Glauber dynamics of the Ising antiferromagnet in a field on the three-leg tube

Every site of the three-leg tube (each site has 2 leg bonds and 2 rung bonds) has a spin + or −. A configuration's weight has a factor 2/3 per leg bond with equal spins, 3/5 per rung bond with equal spins and 2 per +. At rate 1 each site is redrawn given the rest. Bound the generator's least nonzero decay rate Δ, for all large periodic systems whose length is a multiple of 6 cells.

All bounds and ranges are rounded outwards (lower limits down, upper ones up). The percentage width comes from the printed bounds.

Dobrushin's bound. A one-site difference between two coupled copies heals at rate 1. It spreads to a neighbour no faster than its influence, the total variation by which it changes that neighbour's law. So Δ ≥ 1 − Σ influence. Throughout, outside neighbours are treated as independent, even if shared or adjacent, which only adds cases. A site's law, as one neighbour (the partner) changes, with one row for each value of its odds:
other neighbours | odds +:− without the partner | P(+) if the partner is +, − | influence (decimals rounded up)
leg bond:
leg +, rung ++ | 12:25 | 8/33, 18/43 | 250/1419
leg +, rung +− | 4:3 | 8/17, 2/3 | 10/51
leg +, rung −− | 100:27 | 200/281, 50/59 | 0.1358
leg −, rung ++ | 27:25 | 18/43, 81/131 | 1125/5633
leg −, rung +− | 3:1 | 2/3, 9/11 | 5/33
leg −, rung −− | 25:3 | 50/59, 25/27 | 125/1593
rung bond:
leg ++, rung + | 8:15 | 8/33, 8/17 | 128/561
leg ++, rung − | 40:27 | 8/17, 200/281 | 1152/4777
leg +−, rung + | 6:5 | 18/43, 2/3 | 32/129
leg +−, rung − | 10:3 | 2/3, 50/59 | 32/177
leg −−, rung + | 27:10 | 81/131, 9/11 | 288/1441
leg −−, rung − | 15:2 | 9/11, 25/27 | 32/297
With the largest influences rounded up, 1 − (2·0.1998 + 2·32/129) gives Δ ≥ 0.104.

Pairs. Minus the generator is a sum H of projectors hₓ = 1 − (conditional average over site x), which commute unless adjacent, so H² ≥ H + Σ{h,h′} over bonds. Also {h,h′} ≥ −c(h + h′), with c the two sites' maximal correlation given the rest. The largest distinct values:
bond | their odds without each other | joint weights | c²
leg | 27:25, 27:25 | [[1458,2025], [2025,1250]] | 2278125²/(3483·3275·3483·3275) = 0.0399
rung | 6:5, 6:5 | [[36,50], [50,25]] | 1600²/(86·75·86·75) = 1024/16641
So the largest c on each bond equals the largest influence, and this gains nothing on Dobrushin.

The coefficient of h may depend on the other sites, which h leaves alone. An exact check shows {h,h′} + ah + a′h′ ≥ 0 with these a, listed by the site's odds without its partner, for partner +, −:
leg bond: 12:25 → 0.17, 0.18; 100:27 → 0.13, 0.19; 27:25 → 0.18, 0.23; 25:3 → 0.08, 0.12; 4:3 → 0.18, 0.23; 3:1 → 0.14, 0.21
rung bond: 8:15 → 0.24, 0.23; 40:27 → 0.23, 0.28; 10:3 → 0.17, 0.27; 27:10 → 0.18, 0.29; 15:2 → 0.1, 0.29; 6:5 → 0.23, 0.28
Over its bonds, a site's a add up, for example, to 2·0.17 + 2·0.24 = 0.82 amid leg ++, rung ++; 2·0.18 + 0.23 + 0.23 = 0.82 amid leg ++, rung +−; 0.18 + 0.18 + 2·0.23 = 0.82 amid leg +−, rung ++; 0.23 + 0.14 + 0.17 + 0.28 = 0.82 amid leg +−, rung +−; 2·0.13 + 2·0.28 = 0.82 amid leg ++, rung −−; 0.19 + 0.08 + 2·0.27 = 0.81 amid leg +−, rung −−; 2·0.23 + 2·0.18 = 0.82 amid leg −−, rung ++. The largest possible sum is 0.82, so Δ ≥ 0.18.

Clusters. A semidefinite program shares the products in H² among the bonds and the connected sets of k sites, so that each set's Σb{h,h′} + Σah is ≥ 0 for every boundary. Then Δ ≥ 1 − Σa, summed over the sets that contain a site.
k | shapes | boundary cases | Δ ≥ (each a constant) | Δ ≥ (each a depends on the neighbours) | unknowns in the latter | seconds
2 | 2 | 42 | 0.104 | 0.199 | 24 | 0.03
3 | 3 | 259 | 0.376 | 0.413 | 100 | 0.6
4 | 7 | 1645 | 0.388 | 0.419 | 273 | 27
Without the positive products of non-neighbours, k = 4 gives 0.415.

Upper bound. Δ ≤ ⟨H²⟩/⟨H⟩ for any test function. Take Σεₓuₓ, with u = 1, −1 on +, − and ε having phases in multiples of π/3 whose differences have mean cosine −1 on leg bonds and −1/2 on rung bonds (averaging over the pattern's symmetric images gives every such bond that mean). With dₓ = hₓuₓ, the ratio is 1 + 2Σ_bonds Re(ε*ε′)⟨dd′⟩/Σ_sites |ε|²⟨d²⟩. Each average lies between its extremes over all boundary conditions of a surrounding patch:
patch | ⟨d²⟩ | ⟨dd′⟩ leg | ⟨dd′⟩ rung | Δ ≤
8 sites (0.01 s) | 0.746 to 0.866 | 0.123 to 0.157 | 0.155 to 0.195 | 0.537
10 sites (0.02 s) | 0.782 to 0.851 | 0.127 to 0.151 | 0.162 to 0.186 | 0.512
14 sites (0.03 s) | 0.805 to 0.838 | 0.133 to 0.144 | 0.168 to 0.179 | 0.483
20 sites (1 s) | 0.819 to 0.828 | 0.138 to 0.141 | 0.173 to 0.176 | 0.458
Per cell, the last is 1 + (−6·0.138 − 3·0.173)/(3·0.828). So 0.419 ≤ Δ ≤ 0.458, a width of 8.5% of the upper bound.